Casimir bounds for a Heisenberg magnet in a field on a graph of five sites and eight bonds

Site i has spin sᵢ and spin vector Sᵢ (ħ = 1). Enclose the lowest eigenvalue E₀ of
  H = S₁·S₂ + 4S₁·S₃ + S₂·S₃ + S₂·S₄ + S₂·S₅ + S₃·S₄ + S₃·S₅ + S₄·S₅ − 12Σᵢ Sᵢᶻ, with spin 2 on sites 1, 2 and 3; 3/2 on sites 4 and 5

Giving each term its own lowest eigenvalue, E₀ ≥ −663/4. Larger blocks can do better, and the addition of angular momenta solves some of them.

Two groups of sites whose spins add up to p and q have, at total spin S, a scalar product of at least [S(S+1) − p(p+1) − q(q+1)]/2. When a block's field μ equals one of its allowed values of S, S(S+1)/2 − μS is least there. Allowing single bonds to take shares of the field, write H as the sum of the left sides in
  (4/3)(−S₄·S₅) ≥ −3
  S₁·S₂ − 4(S₁ + S₂)ᶻ ≥ (20 − 2·6)/2 − 16 = −12
  4[S₁·S₃ − 2(S₁ + S₃)ᶻ] ≥ 4[(6 − 2·6)/2 − 4] = −28
  S₂·S₃ − (S₂ + S₃)ᶻ ≥ (2 − 2·6)/2 − 1 = −6
  S₂·S₄ − (7/2)(S₂ + S₄)ᶻ ≥ (63/4 − 6 − 15/4)/2 − 49/4 = −37/4
  S₂·S₅ − (7/2)(S₂ + S₅)ᶻ ≥ −37/4
  S₃·S₄ − (3/2)(S₃ + S₄)ᶻ ≥ (15/4 − 6 − 15/4)/2 − 9/4 = −21/4
  S₃·S₅ − (3/2)(S₃ + S₅)ᶻ ≥ −21/4
  (7/3)[S₄·S₅ − 3(S₄ + S₅)ᶻ] ≥ (7/3)[(12 − 2·(15/4))/2 − 9] = −63/4
The shared terms add up: −4/3 + 7/3 = 1 for S₄·S₅; −1·4 − 4·2 = −12 for S₁ᶻ; −1·4 − 1 − 1·(7/2) − 1·(7/2) = −12 for S₂ᶻ; −4·2 − 1 − 1·(3/2) − 1·(3/2) = −12 for S₃ᶻ; −1·(7/2) − 1·(3/2) − (7/3)·3 = −12 for S₄ᶻ, S₅ᶻ. So E₀ ≥ −375/4 = −93.75.

Allowing stars (a site with some of its neighbours), write H as the sum of the left sides in
  S₁·S₂ − 3(S₁ + S₂)ᶻ ≥ (12 − 2·6)/2 − 9 = −9
  (1/5)[S₁·S₃ − (S₁ + S₃)ᶻ] ≥ (1/5)[(2 − 2·6)/2 − 1] = −6/5
  (13/5)[S₁·S₃ − 2(S₁ + S₃)ᶻ] ≥ (13/5)[(6 − 2·6)/2 − 4] = −91/5
  S₄·S₅ − 3(S₄ + S₅)ᶻ ≥ (12 − 2·(15/4))/2 − 9 = −27/4
  (1/5)[S₂·(S₄ + S₅) − 4(S₂ + S₄ + S₅)ᶻ] ≥ (1/5)[(20 − 6 − 12)/2 − 16] = −3
  (4/5)[S₂·(S₄ + S₅) − 5(S₂ + S₄ + S₅)ᶻ] ≥ (4/5)[(30 − 6 − 12)/2 − 25] = −76/5
  (2/5)[S₃·(S₁ + S₂) − 3(S₁ + S₂ + S₃)ᶻ] ≥ (2/5)[(12 − 6 − 20)/2 − 9] = −32/5
  (1/5)[S₃·(S₁ + S₄) − (5/2)(S₁ + S₃ + S₄)ᶻ] ≥ (1/5)[(35/4 − 6 − 63/4)/2 − 25/4] = −51/20
  (1/5)[S₃·(S₁ + S₄) − (7/2)(S₁ + S₃ + S₄)ᶻ] ≥ (1/5)[(63/4 − 6 − 63/4)/2 − 49/4] = −61/20
  (1/5)[S₃·(S₁ + S₅) − (5/2)(S₁ + S₃ + S₅)ᶻ] ≥ −51/20
  (1/5)[S₃·(S₁ + S₅) − (7/2)(S₁ + S₃ + S₅)ᶻ] ≥ −61/20
  (3/5)[S₃·(S₂ + S₄ + S₅) − 5(S₂ + S₃ + S₄ + S₅)ᶻ] ≥ (3/5)[(30 − 6 − 30)/2 − 25] = −84/5
Here −1·3 − 1/5 − (13/5)·2 − (2/5)·3 − (1/5)·(5/2) − (1/5)·(7/2) − (1/5)·(5/2) − (1/5)·(7/2) = −12 for S₁ᶻ; −1·3 − (1/5)·4 − (4/5)·5 − (2/5)·3 − (3/5)·5 = −12 for S₂ᶻ; 1/5 + 13/5 + 2/5 + 1/5 + 1/5 + 1/5 + 1/5 = 4 for S₁·S₃; −1/5 − (13/5)·2 − (2/5)·3 − (1/5)·(5/2) − (1/5)·(7/2) − (1/5)·(5/2) − (1/5)·(7/2) − (3/5)·5 = −12 for S₃ᶻ; −1·3 − (1/5)·4 − (4/5)·5 − (1/5)·(5/2) − (1/5)·(7/2) − (3/5)·5 = −12 for S₄ᶻ, S₅ᶻ; 1/5 + 4/5 = 1 for S₂·S₄, S₂·S₅; 2/5 + 3/5 = 1 for S₂·S₃; 1/5 + 1/5 + 3/5 = 1 for S₃·S₄, S₃·S₅. So E₀ ≥ −351/4 = −87.75.

Over all pairs of a group with total spin S, Σ Sᵢ·Sⱼ = [S(S+1) − Σ sᵢ(sᵢ+1)]/2. Allowing fully connected groups, write H as the sum of the left sides in
  S₁·S₃ − (S₁ + S₃)ᶻ ≥ −6
  S₁·S₃ − 2(S₁ + S₃)ᶻ ≥ (6 − 2·6)/2 − 4 = −7
  (2/7)[S₂·S₄ − (7/2)(S₂ + S₄)ᶻ] ≥ (2/7)[(63/4 − 6 − 15/4)/2 − 49/4] = −37/14
  (2/7)[S₂·S₅ − (7/2)(S₂ + S₅)ᶻ] ≥ −37/14
  (1/5)[S₂·(S₄ + S₅) − 5(S₂ + S₄ + S₅)ᶻ] ≥ (1/5)[(30 − 6 − 12)/2 − 25] = −19/5
  S₃·(S₁ + S₄ + S₅) − 5(S₁ + S₃ + S₄ + S₅)ᶻ ≥ (30 − 6 − 30)/2 − 25 = −28
  (17/35)[S₄·(S₂ + S₅) − 5(S₂ + S₄ + S₅)ᶻ] ≥ (17/35)[(30 − 15/4 − 63/4)/2 − 25] = −1343/140
  (17/35)[S₅·(S₂ + S₄) − 5(S₂ + S₄ + S₅)ᶻ] ≥ −1343/140
  S₁·S₂ + S₁·S₃ + S₂·S₃ − 4(S₁ + S₂ + S₃)ᶻ ≥ (20 − 3·6)/2 − 16 = −15
  (1/35)[S₂·S₄ + S₂·S₅ + S₄·S₅ − 5(S₂ + S₄ + S₅)ᶻ] ≥ (1/35)[(30 − 6 − 2·(15/4))/2 − 25] = −67/140
Here 1 + 1 + 1 + 1 = 4 for S₁·S₃; −1 − 1·2 − 1·5 − 1·4 = −12 for S₁ᶻ, S₃ᶻ; 2/7 + 1/5 + 17/35 + 1/35 = 1 for S₂·S₄, S₂·S₅; −(2/7)·(7/2) − (2/7)·(7/2) − (1/5)·5 − (17/35)·5 − (17/35)·5 − 1·4 − (1/35)·5 = −12 for S₂ᶻ; −(2/7)·(7/2) − (1/5)·5 − 1·5 − (17/35)·5 − (17/35)·5 − (1/35)·5 = −12 for S₄ᶻ, S₅ᶻ; 17/35 + 17/35 + 1/35 = 1 for S₄·S₅. So E₀ ≥ −339/4 = −84.75. Allowing bipartite blocks (two groups with every bond between them) gains nothing.

For an upper bound, take the state with
  S₃ and S₁ coupled to spin 2 up, with scalar product −3 and ⟨S₁ᶻ⟩ = ⟨S₃ᶻ⟩ = 1
  S₂ᶻ = 2, S₄ᶻ = S₅ᶻ = 3/2
The moments follow from a rule: if spins p and q are coupled to total spin S with Sᶻ = S, the first has the mean z component [S(S+1) + p(p+1) − q(q+1)]/(2S + 2). A bond between separate factors of the state gives ⟨Sᵢᶻ⟩⟨Sⱼᶻ⟩. This gives ⟨H⟩ = 2 + 4·(−3) + 2 + 2·(3/2) + 2·(3/2) + 3/2 + 3/2 + (3/2)·(3/2) − 12·7 = −323/4 = −80.75.

Hence −84.75 ≤ E₀ ≤ −80.75, a gap of 5.0% of the trial energy's depth below the spectrum's mean (at 0). Numerically (uncertified) E₀ ≈ −82.1582, so the lower bound has 65% of the slack.